Quantum bond vibrations in a C₂₀H₁₄ skeleton with two six-membered rings and two seven-membered rings

In a Su–Schrieffer–Heeger model without Coulomb terms, 20 π electrons in all, each of spin ½, move on 20 carbon atoms, bonded along 1–2–3–4–5–6–7–8–9–10–11–12–13–14–15–1, 3–13, 6–11, 7–20–19–18–17–16–8. The one-electron matrix h has −t on each of the 23 bonds, and each t is the coordinate of its own untruncated oscillator, with the potential (t − 1)²/κ and the quantum ω. In units of an unstrained bond's hopping, κ = 0.8 and ω = 0.1. Enclose the ground energy E, counted from the free oscillators' zero-point energy.

Bounds are rounded outwards (lower ones down, upper ones up), and both terms of a bond's energy are rounded so as to lower it. The tables' gaps come from the printed numbers.

At t = 1, det(x + h) = (x − 1)(x¹⁹ + x¹⁸ − 22x¹⁷ − 22x¹⁶ + 199x¹⁵ + 199x¹⁴ − 961x¹³ − 965x¹² + 2686x¹¹ + 2738x¹⁰ − 4373x⁹ − 4633x⁸ + 3883x⁷ + 4519x⁶ − 1474x⁵ − 2270x⁴ − 55x³ + 421x² + 109x + 7). The occupied Hückel levels are −2.456, −2.201, −1.811, −1.577, −1.430, −1.339, −1.090, −1.000, −0.684, 0.105, which before rounding give −26.964. A Lewis structure that doubles 1–15, 2–3, 4–5, 6–7, 8–16, 9–10, 11–12, 13–14, 17–18, 19–20, at t = 1.8, gives E ≤ −10·2.8 = −28.

At any geometry the electrons' energy is at least −tr|X|, with X = h − μ, and tr|X| ≤ tr(A + XA⁻¹X)/2 for every matrix A > 0. That is quadratic in the t's, so H lies above a set of softened harmonic oscillators. For μ = 0 and a diagonal A, each atom adds −A/2. A bond gains −ct², with c the mean of 1/A on its two atoms, and its ground energy is −c/(1 − κc) + (ω/2)(√(1 − κc) − 1).
A = 2.3, as in McClelland's bound, gives E ≥ −20·1.15 − 23(0.6667 + 0.0097) = −38.5572. Better, take A = 2.2 on the 14 atoms with two bonds and 2.6 on the six atoms with three bonds:
nine bonds of type 2–2: c = 5/11, 1 − κc = 7/11, energy −0.7143 − 0.0102
ten bonds of type 2–3: c = 60/143, 1 − κc = 95/143, energy −0.6316 − 0.0093
four bonds of type 3–3: c = 5/13, 1 − κc = 9/13, energy −0.5556 − 0.0084
So E ≥ −(14·2.2 + 6·2.6)/2 − 9·0.7245 − 10·0.6409 − 4·0.564 = −38.3855.

From above, relaxing the bonds to t = 1 + κp, with p the bond order, moves the levels to −3.53, −3.21, −2.68, −2.38, −2.11, −1.99, −1.58, −1.49, −1.15, −0.06, at an elastic cost of 6.756. From the unrounded levels, that determinant gives E ≤ −33.603, and mixing in states with one phonon and one electron–hole pair gives E ≤ −33.688 (50 ms). The unrounded levels' HOMO–LUMO gap goes from 0.126 to 0.594. The tables give upper minus lower bound relative to the upper bound's gain over Hückel, here 6.724. The choice A = |X|, with μ at the Fermi level, makes the inequality exact at one geometry. At the relaxed one its diagonal is 2.00, 1.98, 2.24, 1.91, 1.95, 2.16, 2.19, 2.23, 1.97, 1.94, 2.27, 1.74, 2.28, 1.96, 2.02, 1.81, 1.97, 1.88, 1.96, 1.88. The first two rows are worked above, and the last bound is a separate certificate with a full matrix A.
A | E ≥ | gap
a number | −38.5572 | 72%
by number of bonds | −38.3855 | 70%
|X| with every t ≈ 1.47 | no bound: the oscillators are unstable | undefined
|X| at the relaxed geometry | no bound: the oscillators are unstable | undefined
optimized (80 ms) | −34.099 | 6.1%

The optimized A leaves frequencies of 0.22 to 0.83 times ω. Against the determinant it loses 0.496, 10% of that in the potential's minimum and 90% in zero-point energy, while the phonon admixture gains 0.085. Uncertified:
bonds | Hückel p | relaxed t | mean t in the lower bound
1–2 | 0.63 | 1.52 | 1.53
1–15 | 0.67 | 1.53 | 1.50
2–3 | 0.64 | 1.52 | 1.50
3–4 | 0.41 | 1.28 | 1.32
3–13 | 0.53 | 1.45 | 1.42
4–5 | 0.81 | 1.69 | 1.64
5–6 | 0.45 | 1.31 | 1.35
6–7 | 0.61 | 1.56 | 1.48
6–11 | 0.46 | 1.33 | 1.36
7–8 | 0.46 | 1.33 | 1.37
7–20, 10–11 | 0.49 | 1.33 | 1.38
8–9 | 0.50 | 1.34 | 1.40
8–16 | 0.62 | 1.57 | 1.46
9–10 | 0.77 | 1.67 | 1.61
11–12 | 0.65 | 1.59 | 1.51
12–13 | 0.46 | 1.33 | 1.38
13–14 | 0.61 | 1.50 | 1.47
14–15 | 0.65 | 1.53 | 1.55
16–17 | 0.59 | 1.40 | 1.49
17–18 | 0.70 | 1.63 | 1.53
18–19 | 0.55 | 1.36 | 1.44
19–20 | 0.74 | 1.65 | 1.58

one change | range of relaxed t | E ≥, relaxed A | E ≥, optimized A | E ≤ | gap
ω = 0.03 | as above | unstable | −33.773 | −33.630 | 2.1%
ω = 0.3 | as above | unstable | −34.903 | −33.832 | 16%
ω = 0.5 | as above | unstable | −35.607 | −33.952 | 24%
ω = 1 | as above | unstable | −37.166 | −34.188 | 41%
κ = 0.1 | 1.04 to 1.08 | −27.900 | −27.888 | −27.799 | 11%
κ = 0.2 | 1.08 to 1.16 | −28.815 | −28.789 | −28.634 | 9.3%
κ = 0.3 | 1.11 to 1.25 | −29.719 | −29.681 | −29.471 | 8.4%
κ = 1.2 | 1.39 to 2.06 | unstable | −37.647 | −37.121 | 5.2%
κ = 1.5 | 1.46 to 2.35 | unstable | −40.337 | −39.736 | 4.7%